Which orbitals give the best lower bound from a few operators: 4 electrons in 4 orbitals of methyloxirane with its C2–O bond stretched to 1.60 Å

Methyloxirane (C₃H₆O, SMILES CC1CO1, with its heavy atoms numbered from the left), with its C2–O bond stretched from 1.40 to 1.60 Å. Bond lengths in Å: C2–H8 1.08. We keep 4 electrons in 4 atom-centred combinations of RHF/6-31G* orbitals, and freeze the other 28. They are 1 = sp(C2→H8), 2 = s(H8), 3 = sp(C2), 4 = p(O).

Let a_p and b_p remove an up and a down electron from orbital p, and E_pq = a_p†a_q + b_p†b_q. Then H = Σ h_pq E_pq + ½ Σ (pq|rs) (E_pq E_rs − δ_qr E_ps) is defined by these rounded integrals, with h_pq = h_qp and (pq|rs) = (qp|rs) = (rs|pq). Any others are set to zero. That can drop small repulsion integrals, apart from their mean field, which we add to h. With that and the rounding, this H is only a model of the active space. Energies are in millihartree.
h11 = −1773, h22 = −1424, h33 = −1585, h44 = −1644, h12 = −446, h13 = −116, h14 = 31, h23 = −20, h24 = 12, h34 = 197
(11|11) = 834, (11|22) = 508, (11|33) = 615, (11|44) = 314, (22|22) = 814, (22|33) = 369, (22|44) = 236, (33|33) = 663, (33|44) = 424, (44|44) = 805
(12|12) = 15, (13|13) = 63, (14|14) = 2, (23|23) = 5, (34|34) = 13
(11|12) = 5, (11|13) = 12, (11|14) = −3, (11|23) = 2, (11|34) = 13, (22|12) = 25, (22|13) = 10, (22|14) = −2, (22|23) = −15, (22|24) = −2, (22|34) = 4, (33|12) = −15, (33|13) = 30, (33|14) = −3, (33|23) = 11, (33|24) = 2, (33|34) = 6, (44|12) = −4, (44|13) = 30, (44|14) = 10, (44|23) = 11, (44|24) = 3, (44|34) = 28
(12|13) = 3, (12|23) = −2, (13|14) = 3, (13|34) = −4

E₀ is the lowest energy of this finite-basis H for 4 electrons with total spin 0. ⟨H⟩ is linear in the moments γ_pq = ⟨E_pq⟩ and Γ(pq|rs) = ⟨E_pq E_rs⟩ − δ_qr γ_ps, the spin-free one- and two-electron reduced density matrices (RDMs). As H is real, we can take the state to be real, with γ_pq = γ_qp and Γ(pq|rs) = Γ(rs|pq) = Γ(qp|sr). Minimizing ⟨H⟩ over all values of the moments that meet a chosen set of necessary conditions is a semidefinite program, and gives a lower bound (the variational 2-RDM method, or bootstrap).

Our operators are the excitations E_pq, the triplet excitations M_pq = √6 b_p†a_q, the singlet pairs S_pq = b_q a_p + b_p a_q, the triplet pairs T_pq = √6 a_q a_p, the hole pairs S† and T†, and c_p = √2 a_p and c†. The square roots only clear fractions. Averaging a state over all directions of its spin leaves γ and Γ unchanged, so we always do so, for trial states too. Then γ and Γ determine the averages of our operators' products. Normal ordering gives
⟨E_pq†E_rs⟩ = δ_pr γ_qs + Γ(qp|rs)
⟨M_pq†M_rs⟩ = 3δ_pr γ_qs − Γ(qp|rs) − 2Γ(qs|rp)
⟨S_pq†S_rs⟩ = Γ(pr|qs) + Γ(ps|qr)
For holes, add 2δ_pq w_rs + 2δ_rs w_pq − δ_ps w_rq − δ_rq w_ps to each Γ(pq|rs), where w = δ − γ.

The N-representability conditions that we impose are:
- Sum rules, two for the number of electrons and one for the total spin: Σ γ_pp = 4, Σ_r Γ(pq|rr) = 3γ_pq and Σ_r Γ(pr|rq) = 0.
- Box bounds: 0 ≤ γ_pp ≤ 2, 0 ≤ Γ(pp|qq) ≤ 4, and any other γ is within ±1 and Γ within ±2.
- ⟨A†A⟩ ≥ 0 for each single operator A above.
- The square O†O has ⟨O†O⟩ ≥ 0 for every real combination O of the operators in a chosen basis, so that their moment matrix ⟨A†B⟩ is positive semidefinite. It has a block for each type of operator, and the constant 1 counts as type E. Complete blocks give the P (S, T), Q (S†, T†) and G (E, M) conditions.

This H is small enough to diagonalize, so we do that first. To make a trial state, we take the main kets of the exact lowest state, and optimize and round their amplitudes. This trial state, which we don't normalize, gives an upper bound. In its kets, pq creates the singlet pair a_p†b_q† + a_q†b_p†, and pp creates a_p†b_p†.
ψ = 100|11 44⟩ + 99|12 44⟩ − 73|12 34⟩ + 69|22 44⟩ − 66|11 34⟩ − 54|22 34⟩ + 27|12 33⟩ + 24|11 33⟩ + 22|22 33⟩ + 6|11 24⟩ − 4|33 44⟩ − 3|13 24⟩ − 3|14 22⟩ − 2|11 23⟩ + |24 33⟩
Its energy is U ≈ −5150.389, and its correlation energy, counted from the determinant of its most occupied natural orbitals, is 31. The orbitals hold 1.11, 0.89, 0.56 and 1.44 electrons. By the gap we mean U minus the lower bound, and by a gain or loss a rise or fall of the lower bound. We also solve with complete blocks beforehand, and use that bound and E₀ to judge our progress and decide when to stop.

We start with an empty basis. The bound is then −6541.

A complete block is the same condition in any orbitals, but a few operators are not, and nor are the box bounds. We add up to 22 operators in these orbitals, and then start again in localized orbitals that span the same space. To set that budget, we made a first run in each set of orbitals, not shown here. Each could go past 10 operators while its gap was still large, but had to stop once it had 22 or more. They added 22 and 22 respectively, and both were cut off with their gaps still large. We took the smallest number, but at least 10. At each step we look for single operators or small groups that would rule out the current minimizer, and shortlist them, mainly by cheap estimates that use ψ. We try each candidate by solving again, and keep the one that raises the bound most per operator. Those that we show or work through are picked afterwards: the winner, and a sample that favours large gains and violations. Choices are made before rounding, and ties or very near ties are broken arbitrarily. Gains, losses and computed bounds follow from the rounded gaps, so a very small gain or loss shows as zero. Moments, matrix entries, weights and other diagnostics are each rounded from unrounded values, so they can disagree in the last digits, or show as zero when small. Numbers are computed in floating point unless they are called proved. Proved bounds are rounded outwards, and the windows between them come from the printed numbers, as do percentages. By the minimizer we mean the optimal moments, taken near their analytic centre if they aren't unique.

Step 1. The gap is 1391. We try 22 candidates, and show 6.
The off-diagonal moments that lower the minimizer's energy most, relative to ψ, are γ13 = 1 (0.02 in ψ; coefficient −232 in ⟨H⟩, counting every term with this moment), Γ(13|13) = −2 (−0.01 in ψ; coefficient 63 in ⟨H⟩) and Γ(12|22) = −2 (0.42 in ψ; coefficient 50 in ⟨H⟩).
Gains from some candidates: M14, M31 and M33 → 34; M21 and M22 → 80; M21, M22 and M24 → 92; S11 and S33 → 126; S11† and S33† → 126; S12† and S22† → 120.
A larger group can help where its members can't. So when progress is slow, we may also add many of a block's operators at once, and repeatedly drop those that the certificate needs least. Of the groups along the way that are small enough for one step (never over 14) and keep over 15% of the gain that the pruning starts with, we take the one that gains most per operator. Blocks that are hardly violated or lack fewer than four operators are left out. A dash means that the operators added gain too little to be worth pruning, or that pruning left no such group.
block | lowest eigenvalue if complete | missing operators | gain from all | group left by pruning | its gain | per operator
E | −11 | 17 | 1339 | 1, E11, E12, E13, E21, E22, E31, E32, E33, E34, E43 | 1119 | 102
M | −23 | 16 | 1343 | M11, M12, M13, M14, M21, M22, M23, M24, M32, M34, M41, M42, M43, M44 | 1217 | 87
S | −13 | 10 | 801 | S11, S12, S13, S14, S22, S23, S24, S33, S34, S44 | 801 | 80
S† | −12 | 10 | 915 | S11†, S12†, S13†, S14†, S22†, S23†, S24†, S33†, S34†, S44† | 915 | 92
T | −5.7 | 6 | 175 | T12, T13, T14, T23, T24, T34 | 175 | 29
T† | −5.7 | 6 | 175 | T12†, T13†, T14†, T23†, T24†, T34† | 175 | 29
c | −0.56 | 4 | 26 | – | – | –
c† | −1.6 | 4 | 120 | – | – | –
We keep the constant, E11, E12, E13, E21, E22, E31, E32, E33, E34 and E43.

In tables, O combines the new operators, and perhaps some already in the basis, so that its square has a negative average at the minimizer.

Step 2, showing only what we keep:
step | gap | add | O | ⟨O†O⟩ | in ψ | gain
2 | 271.7 | E23 | E23 + 0.9 E32 | −3.3 | 0.83 | 85.2

The dual solution is a certificate: it writes ⟨H⟩ as the bound plus nonnegative terms, such as weighted squares. A term's slack is its value in ψ, so the slacks add up to the gap and show where the bound, or ψ, falls short. In a tight certificate, an operator's square can therefore have a large weight only if the operator nearly annihilates ψ. A certificate's split into squares isn't unique, so squares that we quote in different places can come from different splits.

Step 3. The gap is 186.5. We try 22 candidates, and show 10.
Terms with most slack, taking at most one from each block: 26(2 + Γ(14|44)) has 51; the square of E11 + 0.86 E33 + 0.77 E34 − 1.48 + … with weight 70 has 32.
(a) The minimizer has Γ(14|44) = −2 (−0.02 in ψ; coefficient 20 in ⟨H⟩), γ44 = 1.41, Γ(11|44) = 1.59, Γ(14|41) = −0.77 and Γ(44|44) = 0.84. For O = M14 − M44,
⟨O†O⟩ = [3γ44 − 2Γ(11|44) − Γ(14|41)] + [3γ44 − 3Γ(44|44)] + 6Γ(14|44) = 1.82 + 1.71 − 12.00 = −8.47, against 3.2 in ψ.
Adding M14 and M44 would constrain Γ(14|44), whose box-bound term has slack 51. They gain 36.6.
(b) The minimizer has Γ(24|33) = −2 (0.00 in ψ; coefficient 4 in ⟨H⟩), Γ(22|24) = 2 (0.01 in ψ; coefficient −4 in ⟨H⟩), γ22 = 0.89, γ33 = 0.59, Γ(22|22) = 0.19, Γ(22|33) = 0.55, Γ(24|42) = −0.66 and Γ(33|33) = 0. For O = E42 − 0.7 E22 + 0.7 E33,
⟨O†O⟩ = [γ22 + Γ(24|42)] + 0.49[γ22 + Γ(22|22)] + 0.49[γ33 + Γ(33|33)] − 1.4Γ(22|24) + 1.4Γ(24|33) − 0.98Γ(22|33) = 0.23 + 0.53 + 0.29 − 2.80 − 2.80 − 0.54 = −5.09, against 0.62 in ψ.
Adding E42 would constrain Γ(23|42), Γ(24|33) and Γ(22|24), whose box-bound terms have slack 10 + 8 + 8 = 26. It gains 44.5.
(c) The minimizer has Γ(13|14) = −2 (−0.01 in ψ; coefficient 6 in ⟨H⟩), γ11 = 1.11 and Γ(13|31) = −0.35. For O = E13 + E41,
⟨O†O⟩ = [γ33 + Γ(13|31)] + [γ11 + Γ(14|41)] + 2Γ(13|14) = 0.24 + 0.34 − 4.00 = −3.42, against 0.54 in ψ.
Adding E41 would constrain Γ(13|14) and Γ(14|22), whose box-bound terms have slack 12 + 4 = 16. It gains 79.7.
Gains from other candidates: E14 → 49.7; E14 and E41 → 106.9; S14 and S44 → 36.4; S24 and S44 → 9.0; S11† and S34† → 10.0; S14† and S44† → 30.1; T23, T24 and T34 → 18.0.
We keep E41, which moves an electron from sp(C2→H8) to p(O).

Step 4. The gap is 106.8. We try 22 candidates.
Terms with most slack: the square of E11 + 0.89 E33 + 0.54 E34 − 0.97 + … with weight 83 has 26; 10(2 − Γ(22|24)) has 19; 4.0(2 + Γ(24|33)) has 8.
Off the diagonal, the energy is lowered most by γ14 = −0.38 (−0.03 in ψ; coefficient 62 in ⟨H⟩), γ13 = 0.09 (0.02 in ψ; coefficient −232 in ⟨H⟩) and Γ(24|44) = −2 (0.02 in ψ; coefficient 6 in ⟨H⟩).
As a check, we then solve for each operator not yet in block E, with these gains: E14 → 27.2; E24 → 25.4; E42 → 49.5; E44 → 0.0.
The best of these is also the best of our candidates. We keep E42, which moves an electron from s(H8) to p(O). The operator E42 − 0.9 E41 takes an electron from the antibonding combination of s(H8) and sp(C2→H8), φ2 − 0.9φ1 (where φ_p is orbital p), which holds only 0.018 electrons. So its square averages to only 0.013 in ψ, against 0.24 for E42 alone. The new certificate has E42 in the square of E42 − 0.47 E12 − 0.43 E41 − 0.15 E43 + …, with weight 23, and its cross terms with E42 supply −7.0 of the coefficient −40 of γ23 in ⟨H⟩.

If a square averages to −v at the minimizer, forcing it up to zero should raise the bound by about kv²/2, where k is its stiffness. A new operator often gains more than that, since it allows other squares too. One extra solve gives the stiffness of every square: 1/k = gᵀ(∇²Φ)⁻¹g, where g is the gradient of that average with respect to the independent moments, and Φ = −μ Σ log det is the interior-point solver's barrier, summed over the blocks and scalar inequalities, at the central path's point with μ = gap/200. These estimates can be a poor guide, so we leave them out at steps where box bounds account for much of the gap, and out of a step's table, or its set of worked examples, if that has an estimate far above the gap.

Step 5. The gap is 57.3. We try 22 candidates, and show 12.
(a) The minimizer has Γ(14|14) = −2 (0.00 in ψ; coefficient 2 in ⟨H⟩), γ11 = 1.10, γ44 = 1.40, Γ(11|44) = 1.57 and Γ(14|41) = −0.74. For O = M41 − 0.9 M14,
⟨O†O⟩ = [3γ11 − 2Γ(11|44) − Γ(14|41)] + 0.81[3γ44 − 2Γ(11|44) − Γ(14|41)] + 5.4Γ(14|14) = 0.90 + 1.46 − 10.80 = −8.44, against 2.4 in ψ.
Adding M14 and M41 would give the enlarged matrix the lowest eigenvalue −4.7, whose eigenvector's square has stiffness 1.7, which suggests a gain of 19. They gain 3.2.
(b) The minimizer has Γ(33|33) = 0.003 (0.07 in ψ), Γ(33|34) = −0.20, Γ(33|44) = 0.60 and Γ(34|43) = 0.60. For O = S33 + 0.3 S34,
⟨O†O⟩ = 2Γ(33|33) + 0.09[Γ(33|44) + Γ(34|43)] + 1.2Γ(33|34) = 0.006 + 0.108 − 0.240 = −0.126, against 0.007 in ψ.
Adding S33 and S34 would give eigenvalue −0.11 and stiffness 3600, so we expect 22. They gain 10.9.
(c) The minimizer has Γ(33|44) = 0.60 (0.49 in ψ) and Γ(34|43) = 0.60 (0.49 in ψ; coefficient 13 in ⟨H⟩). For A = M43 and B = M44,
⟨A†A⟩ = 3γ33 − 2Γ(33|44) − Γ(34|43) = 0
⟨A†B⟩ = 3γ34 − 3Γ(34|44) = −0.59, ⟨B†B⟩ = 3γ44 − 3Γ(44|44) = 1.79
So O = A + 0.3B has ⟨O†O⟩ = −0.19, against 0.010 in ψ.
Adding M43 and M44 would give eigenvalue −0.18 and stiffness 1900, so we expect 31. They gain 17.9.
Gains from other candidates: E14 → 5.2; E24 → 1.2; M11, M12 and M21 → 21.4; M11 and M21 → 2.3; M33, M34 and M43 → 21.4; M33 and M43 → 17.5; S11† and S12† → 6.2; S11† and S44† → 4.0; S34† and S44† → 16.9.
We keep M43 and M44. To see why M43 and M44 go together, note that M43|12 33⟩ = M44|12 34⟩. These kets have amplitudes 27 and −73 in ψ, so they cancel in M43 + 0.37 M44. Its square averages to 0.0015 in ψ, against 0.21 for M43 alone. The new certificate has M44 in the square of M43 + 0.37 M44, with weight 113, and its cross terms with M44 supply 247 of the coefficient 394 of γ34 in ⟨H⟩.

Steps 6 to 9, showing only what we keep:
step | gap | add | O | ⟨O†O⟩ | in ψ | gain
6 | 39.4 | E14 | E41 + 0.9 E14 | −2.7 | 0.84 | 5.0
7 | 34.4 | M12, M21, M22 | M22 + 0.9 M12 − 0.8 M21 | −0.75 | 0.32 | 22.6
8 | 11.75 | M34 | M43 + M44 − 0.6 M34 | −0.22 | 0.077 | 3.32
9 | 8.43 | M11 | M11 − M12 + 0.35 M21 | −0.023 | 0.011 | 1.08

With 22 operators added, the bound is −5157.74 and the gap is 7.35.

The sum-of-squares certificate for the conditions that we chose, rounded to rational numbers and verified in exact arithmetic, proves E₀ ≥ −5157.75. These are some of its main squares:
weight | operator | slack
713 | E11 + 0.56 E22 + 0.35 E33 − 1.85 + … | 0.6
389 | E22 + 0.45 E12 − 0.37 E21 − 1.01 + … | 0.4
60 | M11 − 0.77 M12 + 0.57 M21 − 0.07 M22 + … | 0.3
The sum E11 + E22 counts the electrons in sp(C2→H8) and s(H8) together, and that number fluctuates much less than its parts: its variance is 0.0023 in ψ, against 0.41 for E11 alone.
The operator E22 − 0.9 E21 takes an electron from the antibonding combination of s(H8) and sp(C2→H8), φ2 − 0.9φ1, which holds only 0.018 electrons. So its square averages to only 0.047 in ψ, against 1.2 for E22 alone.
The operator M11 + 0.9 M21 puts an electron into the bonding combination of sp(C2→H8) and s(H8), φ1 + 0.9φ2, which already holds 1.98 electrons. So its square averages to only 0.036 in ψ, against 1.7 for M11 alone.

With the trial state, we have proved −5157.75 ≤ E₀ ≤ −5150.38, a window of 7.37, or 24% of ψ's correlation energy. Our earlier diagonalization gave E₀ ≈ −5150.68, so the lower bound is off by 7.07 and the upper by 0.30.

Now take localized orbitals. In terms of the first set of orbitals χ, they are:
1 = σ(C2–H8) ≈ 0.75χ1 + 0.66χ2
2 = sp(C2) − p(O) ≈ 0.50χ3 − 0.86χ4
3 = σ*(C2–O) ≈ 0.86χ3 + 0.50χ4
4 = σ*(C2–H8) ≈ 0.66χ1 − 0.75χ2
The integrals are rounded afresh, so E₀ may change a little:
h11 = −2067, h22 = −1802, h33 = −1423, h44 = −1134, h12 = −79, h13 = −60, h14 = −119, h23 = −71, h24 = −25, h34 = −50
(11|11) = 712, (11|22) = 325, (11|33) = 444, (11|44) = 651, (22|22) = 622, (22|33) = 540, (22|44) = 323, (33|33) = 609, (33|44) = 444, (44|44) = 649
(12|12) = 9, (13|13) = 30, (14|14) = 158, (23|23) = 129, (24|24) = 8, (34|34) = 26
(11|12) = 3, (11|13) = 2, (11|14) = 11, (11|23) = 90, (11|24) = 18, (11|34) = 6, (22|12) = 15, (22|13) = 32, (22|14) = 57, (22|23) = −94, (22|24) = −4, (22|34) = 20, (33|12) = 14, (33|13) = 23, (33|14) = 107, (33|23) = 16, (33|24) = 2, (33|34) = 8, (44|12) = 2, (44|14) = −4, (44|23) = 90, (44|24) = 16
(12|13) = 15, (12|14) = 8, (12|23) = 6, (12|24) = 6, (12|34) = 12, (13|14) = 4, (13|23) = −2, (13|24) = 11, (13|34) = 24, (14|23) = 34, (14|24) = −4, (14|34) = −6, (23|24) = 10, (23|34) = −6, (24|34) = 12

As before, we first diagonalize H, solve with complete blocks, and make a trial state:
ψ = 100|11 22⟩ − 11|11 33⟩ − 9|22 44⟩ + 2|11 23⟩ − 2|14 23⟩ − |11 34⟩ − |13 24⟩ − |22 33⟩ + |33 44⟩
Its energy is U ≈ −5152.417, and its correlation energy, counted from its first ket, is 30. The orbitals hold 1.98, 1.97, 0.03 and 0.02 electrons.

With the same starting basis, the bound is −9428.

Steps 1 to 12, showing only what we keep:
step | gap | add | O | ⟨O†O⟩ | in ψ | gain
1 | 4276 | M22, M23 | M22 + M23 | −12 | 0.1 | 778
2 | 3498 | M33 | M23 + M33 | −12 | 0.1 | 350
3 | 3148 | M14 | M14 − M22 | −12 | 0.1 | 596
4 | 2552 | M41 | M14 − 0.6 M41 | −5.0 | 1.5 | 357
5 | 2195 | M24 | M23 − M24 | −18 | 0.1 | 306
6 | 1889 | M21 | M21 − M22 | −18 | 0.1 | 412
7 | 1477 | M32 | M21 + M24 − M32 | −18 | 5.9 | 276
8 | 1201 | M13 | M13 − M14 | −17 | 0.1 | 249
9 | 952 | M34 | M33 − M34 | −17 | 0.1 | 325
10 | 627 | M12 | M12 − M21 | −12 | 0.1 | 232
11 | 395 | M31 | M13 − 0.6 M31 | −5.2 | 2.0 | 159
12 | 235.5 | M43 | M34 − M43 | −12 | 0.1 | 109.6

Step 13. The gap is 125.9. We try 22 candidates, and show 9.
Terms with most slack: 30(2 − Γ(14|44)) has 60; 8.0(2 + Γ(24|24)) has 16; the square of M24 − 0.32 M21 + 0.28 M13 + 0.28 M22 + … with weight 98 has 15.
(a) The minimizer has Γ(14|44) = 2 (0.00 in ψ; coefficient −8 in ⟨H⟩), Γ(11|44) = 0, Γ(14|41) = 0 and Γ(44|44) = 0.05. For O = S14 − S44,
⟨O†O⟩ = [Γ(11|44) + Γ(14|41)] + 2Γ(44|44) − 4Γ(14|44) = 0.00 + 0.10 − 8.00 = −7.90, against 0.03 in ψ.
Adding S14 and S44 would constrain Γ(14|44), whose box-bound term has slack 60. They gain 60.0.
(b) The minimizer has γ11 = 1.94, γ14 = 0.05 and γ44 = 0.06. For O = S14† − 0.6 S44†,
⟨O†O⟩ = [2 − γ11 − γ44 + Γ(11|44) + Γ(14|41)] + 0.36[4 − 4γ44 + 2Γ(44|44)] − 1.2[2Γ(14|44) − 2γ14] = 0.00 + 1.39 − 4.68 = −3.29, against 1.4 in ψ.
Adding S14† and S44† would constrain Γ(14|44), whose box-bound term has slack 60. They gain 55.3.
(c) For O = E14 − E44,
⟨O†O⟩ = [γ44 + Γ(14|41)] + [γ44 + Γ(44|44)] − 2Γ(14|44) = 0.06 + 0.11 − 4.00 = −3.83, against 0.05 in ψ.
Adding E14 and E44 would constrain Γ(14|44), whose box-bound term has slack 60. They gain 57.5.
Gains from other candidates: E11, E14 and E44 → 57.5; E24 and E42 → 13.4; M11 → 72.4; M44 → 72.4; S14, S22 and S44 → 73.5; S11†, S14† and S44† → 63.1.
We keep M11, which flips the spin in σ(C2–H8). The new certificate has M11 in the square of M34 − 0.85 M21 + 0.66 M14 − 0.58 M11 + …, with weight 16.

Step 14. The gap is 53.5. We try 22 candidates.
Terms with most slack: 8.0(2 + Γ(24|24)) has 16; the square of M24 + 0.28 M13 − 0.28 M43 − 0.27 M21 + … with weight 101 has 15.
Off the diagonal, the energy is lowered most by Γ(14|23) = −0.56 (−0.06 in ψ; coefficient 68 in ⟨H⟩), Γ(14|14) = −0.33 (−0.18 in ψ; coefficient 158 in ⟨H⟩) and Γ(22|23) = 0.14 (0.04 in ψ; coefficient −188 in ⟨H⟩).
As a check, we then solve for each operator not yet in block M, with these gains: M42 → 20.0; M44 → 0.0.
The best of these is also the best of our candidates. We keep M42, which moves an electron from sp(C2) − p(O) to σ*(C2–H8) and flips its spin.

Step 15. The gap is 33.5. We try 22 candidates, and show 9.
Terms with most slack: the square of M14 + 0.56 M34 − 0.54 M24 − 0.51 M23 + … with weight 72 has 10.
(a) The minimizer has Γ(14|23) = −0.44 (−0.06 in ψ; coefficient 68 in ⟨H⟩). For A = E14, B = E23, C = E32 and D = E41,
⟨A†A⟩ = γ44 + Γ(14|41) = 0.06
⟨A†B⟩ = Γ(14|32) = −0.03, ⟨B†B⟩ = γ33 + Γ(23|32) = 0.07
⟨A†C⟩ = Γ(14|23) = −0.44, ⟨B†C⟩ = Γ(23|23) = −0.35, ⟨C†C⟩ = γ22 + Γ(23|32) = 1.93
⟨A†D⟩ = Γ(14|14) = −0.33, ⟨B†D⟩ = Γ(14|23) = −0.44, ⟨C†D⟩ = Γ(14|32) = −0.03, ⟨D†D⟩ = γ11 + Γ(14|41) = 1.94
So O = A + B + 0.4C + 0.4D has ⟨O†O⟩ = −0.57, against 0.29 in ψ.
Adding E14, E23, E32 and E41 would give eigenvalue −0.25 and stiffness 250, so we expect 7.8. They gain 12.2.
(b) The minimizer has Γ(14|23) = −0.44 (−0.06 in ψ; coefficient 68 in ⟨H⟩), Γ(14|14) = −0.33 (−0.18 in ψ; coefficient 158 in ⟨H⟩), γ11 = 1.94, γ33 = 0.07, γ44 = 0.06, Γ(14|32) = −0.03, Γ(14|41) = 0 and Γ(23|32) = 0. For O = E23 + 0.8 E14 + 0.4 E41,
⟨O†O⟩ = [γ33 + Γ(23|32)] + 0.64[γ44 + Γ(14|41)] + 0.16[γ11 + Γ(14|41)] + 1.6Γ(14|32) + 0.8Γ(14|23) + 0.64Γ(14|14) = 0.07 + 0.04 + 0.31 − 0.05 − 0.35 − 0.21 = −0.19, against 0.21 in ψ.
Adding E14, E23 and E41 would give eigenvalue −0.11 and stiffness 620, so we expect 3.8. They gain 7.4.
Gains from other candidates: E14, E23 and E32 → 7.8; E23, E32 and E41 → 7.4; S22† and S23† → 4.6; S22† and S33† → 4.3; T14 and T23 → 1.0; T14, T23 and T34 → 1.5; T14† and T23† → 1.0.
We keep E14, E23, E32 and E41. Note that E14|22 44⟩ = E41|11 22⟩. These kets have amplitudes −9 and 100 in ψ, so they cancel in E14 + 0.09 E41. Its square averages to 0.0018 in ψ, against 0.018 for E14 alone. The new certificate has E41 in the square of E14 + 0.99 E23 + 0.2 E32 + 0.19 E41, with weight 60, and its cross terms with E41 supply 22 of the coefficient 68 of Γ(14|23) in ⟨H⟩.

Step 16. The gap is 21.30. We try 22 candidates, and show 9.
Slack in each block or other part of the certificate, leaving out any that rounds to zero: box bounds 0.2, single operators 1.0, E 1.2, M 18.9.
(a) The minimizer has Γ(22|22) = 1.896 (1.97 in ψ), Γ(23|23) = −0.34 (−0.22 in ψ; coefficient 129 in ⟨H⟩), γ22 = 1.939, γ33 = 0.06 and Γ(33|33) = 0.04. For O = S22† + 0.2 S33†,
⟨O†O⟩ = [4 − 4γ22 + 2Γ(22|22)] + 0.04[4 − 4γ33 + 2Γ(33|33)] + 0.8Γ(23|23) = 0.036 + 0.154 − 0.272 = −0.082, against 0.033 in ψ.
Adding S22† and S33† would give eigenvalue −0.077 and stiffness 2200, so we expect 6.5. They gain 7.27.
(b) The minimizer has Γ(11|11) = 1.914 (1.98 in ψ), Γ(14|14) = −0.304 (−0.18 in ψ; coefficient 158 in ⟨H⟩), γ11 = 1.949, γ44 = 0.05 and Γ(44|44) = 0.02. For O = S11† + 0.2 S44†,
⟨O†O⟩ = [4 − 4γ11 + 2Γ(11|11)] + 0.04[4 − 4γ44 + 2Γ(44|44)] + 0.8Γ(14|14) = 0.032 + 0.154 − 0.243 = −0.057, against 0.048 in ψ.
Adding S11† and S44† would give eigenvalue −0.064 and stiffness 1500, so we expect 3.1. They gain 2.97.
(c) The minimizer has Γ(23|23) = −0.336 (−0.22 in ψ; coefficient 129 in ⟨H⟩), Γ(22|23) = 0.17 (0.04 in ψ; coefficient −188 in ⟨H⟩), γ23 = 0.14 (0.03 in ψ; coefficient −142 in ⟨H⟩), γ33 = 0.061 and Γ(23|32) = 0. For O = E23 + 0.2 E32 − 0.1 E22,
⟨O†O⟩ = [γ33 + Γ(23|32)] + 0.04[γ22 + Γ(23|32)] + 0.01[γ22 + Γ(22|22)] + 0.4Γ(23|23) − 0.2[γ23 + Γ(22|23)] − 0.04Γ(22|23) = 0.061 + 0.078 + 0.038 − 0.134 − 0.062 − 0.007 = −0.026, against 0.043 in ψ.
Adding E22 would give eigenvalue −0.028 and stiffness 5700, so we expect 2.2. It gains 2.04.
Gains from other candidates: the constant → 1.81; E11 → 1.87; E21 → 0.08; S11, S33 and S44 → 4.58; S11 and S44 → 2.41; S22 and S23 → 2.65.
We keep S22† and S33†. Note that S22†|11 33⟩ = S33†|11 22⟩. These kets have amplitudes −11 and 100 in ψ, so they cancel in S22† + 0.11 S33†. Its square averages to 0.00078 in ψ, against 0.049 for S22† alone. The new certificate has S33† in the square of S22† + 0.14 S33†, with weight 187, and its cross terms with S33† supply 104 of the coefficient 129 of Γ(23|23) in ⟨H⟩.

Step 17. The gap is 14.03. We try 21 candidates, and show 7.
Slack by part: box bounds 0.2, single operators 0.8, E 0.9, M 11.4, S† 0.7.
Terms with most slack: the square of M13 − 0.71 M14 − 0.55 M43 − 0.54 M34 + … with weight 43 has 3.6; the square of E14 + 0.33 E23 + 0.14 E41 + 0.09 E32 with weight 174 has 0.9.
(a) The minimizer has Γ(23|42) = 0.024 (0.000 in ψ; coefficient 20 in ⟨H⟩) and Γ(23|23) = −0.27 (−0.22 in ψ; coefficient 129 in ⟨H⟩). For A = E23, B = E24, C = E32 and D = E41,
⟨A†A⟩ = γ33 + Γ(23|32) = 0.0483
⟨A†B⟩ = γ34 + Γ(23|42) = 0.0310, ⟨B†B⟩ = γ44 + Γ(24|42) = 0.027
⟨A†C⟩ = Γ(23|23) = −0.268, ⟨B†C⟩ = Γ(23|24) = −0.093, ⟨C†C⟩ = γ22 + Γ(23|32) = 1.95
⟨A†D⟩ = Γ(14|23) = −0.094, ⟨B†D⟩ = Γ(14|24) = 0.038, ⟨C†D⟩ = Γ(14|32) = 0.02, ⟨D†D⟩ = γ11 + Γ(14|41) = 1.96
So O = A − 0.7B + 0.1C + 0.06D has ⟨O†O⟩ = −0.010, against 0.0038 in ψ.
Adding E24 would give eigenvalue −0.0070 and stiffness 3200, so we expect 0.08. It gains 0.12.
(b) The minimizer has Γ(22|23) = 0.101 (0.04 in ψ; coefficient −188 in ⟨H⟩), γ22 = 1.952, γ23 = 0.082, γ33 = 0.048, Γ(22|22) = 1.941, Γ(22|33) = 0 and Γ(23|32) = 0. For O = S23† − 0.4 S22†,
⟨O†O⟩ = [2 − γ22 − γ33 + Γ(22|33) + Γ(23|32)] + 0.16[4 − 4γ22 + 2Γ(22|22)] − 0.8[2Γ(22|23) − 2γ23] = 0.000 + 0.012 − 0.030 = −0.018, against 0.0044 in ψ.
Adding S23† would give eigenvalue −0.019 and stiffness 5600, so we expect 1.0. It gains 2.38.
Gains from other candidates: E12 → 0.38; E33 → 0.16; S11† → 0.92; S14† → 0.09; S44† → 0.56.
We keep S23†, which puts a singlet pair into sp(C2) − p(O) and σ*(C2–O). Since S23† puts an electron into the nearly full sp(C2) − p(O), it nearly annihilates ψ, and its square averages to only 0.0035 there. The new certificate has S23† in the square of S23† − 0.28 S22† + …, with weight 249.

With 22 operators added, the bound is −5164.07 and the gap is 11.65.

The sum-of-squares certificate for the conditions that we chose, rounded to rational numbers and verified in exact arithmetic, proves E₀ ≥ −5164.07. These are some of its main squares:
weight | operator | slack
277 | E14 + 0.18 E23 + 0.12 E41 + 0.07 E32 | 0.6
145 | M14 − 0.15 M22 − 0.11 M33 − 0.11 M41 + … | 1.1
135 | S22† + 0.13 S33† | 0.4

With the trial state, we have proved −5164.07 ≤ E₀ ≤ −5152.41, a window of 11.66, or 39% of ψ's correlation energy. Our earlier diagonalization gave E₀ ≈ −5152.86, so the lower bound is off by 11.21 and the upper by 0.45.

Each set of orbitals has its own trial state, and complete blocks would leave them gaps of 1.436 and 1.600. So to compare them, we give how far each gap is above that:
operators added, at most | atom-centred orbitals | localized orbitals
0 | 1390 | 4274
4 | 1390 | 2550
9 | 1390 | 950
13 | 105.4 | 124.3
18 | 33.0 | 31.9
22 | 5.91 | 10.05